Is there a bond in the 3dδ state of an electron and the charges 2/3 and 1/3?

An electron in ℝ³ has H = −½Δ − 2/(3r_A) − 1/(3r_B) in atomic units, with A and B fixed R apart. In ξ = (r_A+r_B)/R and η = (r_B−r_A)/R, the level that becomes 3d in the united atom, 3dδ, has axial angular momentum m = 2, no node in ξ and no node in η. With its energy E(R), does W = E + 2/(9R) have a well, or dip under its limit at infinite R?

Bounds are rounded outwards (lower ones down, upper ones up), with the well's depth and R²E rounded down, distances after "good to" up, and chords' coefficients to the nearest. The percentage comes from the printed numbers.

At large R, 3dδ becomes A's n = 3 parabolic state with n₁ = 0, n₂ = 0, at −2/81. There W ≈ −2/81 − 1/(9R) + 27/R³ (uncertified), which attracts at long range through the charges 1/3 and −1/3 of the fragments.

With E = −2p²/R², 2r_Ar_B(H−E) is the sum of X = −∂(ξ²−1)∂ + 4/(ξ²−1) + p²(ξ²−1) − Rξ on ξ > 1 and Y = −∂(1−η²)∂ + 4/(1−η²) + p²(1−η²) − (1/3)Rη on |η| < 1. X's lowest eigenvalue α and Y's lowest β grow with p and cancel at the level, so 3dδ lies above a trial energy exactly when α + β > 0 there. On Laguerre and Legendre series, X and Y are diagonal plus a sum of squares. Dropping the squares beyond a cut gives exact floors under α and β, and zeroing the coefficients beyond it gives ceilings.
An uncertified scan of the curve suggests three distances, and their energies the trial value W = −0.0283, where p² = (1/9)R + 0.01415R²:
R = 15, p² ≈ 4.8504: α ≥ −9.28 and β ≥ 9.35, so α + β ≥ 0.07.
R = 20, p² ≈ 7.8822: α ≤ −11.18 and β ≤ 11.11, so α + β ≤ −0.07.
R = 25, p² ≈ 11.622: α ≥ −12.91 and β ≥ 12.99, so α + β ≥ 0.08.
So W is under −0.0283 at 20 but above it at 15 and 25, and has a minimum between. Shorter cuts at N Laguerre and L Legendre terms show how many that takes:
N | L | W(15) ≥ | W(20) ≤ | W(25) ≥ | well? | time
2 | 2 | −0.04634 | −0.02749 | −0.05979 | undecided | 9 ms
2 | 4 | −0.02826 | −0.02841 | −0.03025 | undecided | 8 ms
2 | 6 | −0.02813 | −0.02842 | −0.02820 | yes | 8 ms
3 | 8 | −0.02812 | −0.02843 | −0.02817 | yes | 8 ms

Closer triples narrow it. W(19) is at least 1.4×10⁻⁵ under W(18) and 1.3×10⁻⁵ under W(20). W(19) is at least 4.2×10⁻⁷ under W(18.8) and 6.7×10⁻⁷ under W(19.2). W(18.98) is at least 3.2×10⁻⁹ under W(18.96) and 7.8×10⁻⁹ under W(19). So a minimum lies within 0.02 of 18.98, where W ≤ −0.02844.

Here are more enclosures along 3dδ. The kinetic energy T, and W's slope, which the virial theorem gives as −(W+T)/R from unrounded values, are uncertified.
R | E | W + 2/81 | T | slope
11 | [−0.04639, −0.04638] | [−0.00150, −0.00148] | 0.0359 | −0.00089
15 | [−0.04293, −0.04292] | [−0.00343, −0.00341] | 0.0313 | −0.00021
19 | [−0.04015, −0.04014] | [−0.00377, −0.00375] | 0.0284 | 7×10⁻⁷
24 | [−0.03750, −0.03749] | [−0.00355, −0.00353] | 0.0266 | 6.8×10⁻⁵
30 | [−0.03521, −0.03520] | [−0.00312, −0.00310] | 0.0257 | 7.1×10⁻⁵
47 | [−0.03160, −0.03159] | [−0.00219, −0.00217] | 0.0250 | 4.0×10⁻⁵
60 | [−0.03016, −0.03015] | [−0.00177, −0.00175] | 0.0249 | 2.7×10⁻⁵

To cover the gaps between these points, note that the product RE falls as R grows, with slope −T. So a floor under E at R keeps W ≥ −0.032 inwards as far as (RE + 2/9)/(−0.032):
E(60) ≥ −0.0302 gives RW ≥ −1.812 + 2/9, good to 50.
E(50) ≥ −0.0313 gives RW ≥ −1.565 + 2/9, good to 42.
E(42) ≥ −0.0324 gives RW ≥ −1.3608 + 2/9, good to 35.6.
E(35.6) ≥ −0.0337 gives RW ≥ −1.19972 + 2/9, good to 30.6.
E(30.6) ≥ −0.0351 gives RW ≥ −1.07406 + 2/9, good to 26.7.
E(26.7) ≥ −0.0364 gives RW ≥ −0.97188 + 2/9, good to 23.5.
E(23.5) ≥ −0.0378 gives RW ≥ −0.8883 + 2/9, good to 20.9.
E(20.9) ≥ −0.0391 gives RW ≥ −0.81719 + 2/9, good to 18.6.
E(18.6) ≥ −0.0404 gives RW ≥ −0.75144 + 2/9, good to 16.6.
E(16.6) ≥ −0.0418 gives RW ≥ −0.69388 + 2/9, good to 14.8.
In all, 17 steps reach 0, the shortest 1.8 long at R = 16.6. W ≥ −0.029 takes 52 steps (0.5 s). W ≥ −0.02855 takes 130 steps (0.9 s).

As the lowest level of its symmetry, 3dδ also has a concave R²E, since in lengths scaled by R it is the minimum of expectation values that are linear in R. So its chords are floors. W ≥ −0.029 takes 9 chords, among them (coefficients rounded)
5 to 10: R²E from −1.313 to −4.736, so W ≥ 2.11/R² − 0.462378/R ≥ −0.02534
10 to 15: R²E from −4.736 to −9.66, so W ≥ 5.112/R² − 0.762578/R ≥ −0.02844
15 to 20: R²E from −9.66 to −15.82, so W ≥ 8.82/R² − 1.00978/R ≥ −0.02891
20 to 25: R²E from −15.82 to −23.16, so W ≥ 13.54/R² − 1.24578/R ≥ −0.02866
25 to 30: R²E from −23.16 to −31.69, so W ≥ 19.49/R² − 1.48378/R ≥ −0.02825
The closer floor −0.02846 takes 16 chords.

So the least W for R ≤ 60 is in [−0.02846, −0.02844], a gap of 0.53% of the depth 0.00374 that comes next. 3dδ is bound by at least 0.00374 hartree (0.10 eV) against −2/81. Multiplying both charges by t, at R/t, multiplies E by t² and the repulsion by t³, so it stays bound for t < 1 + 0.00374×18.98/(2/9), which is at least 1.31.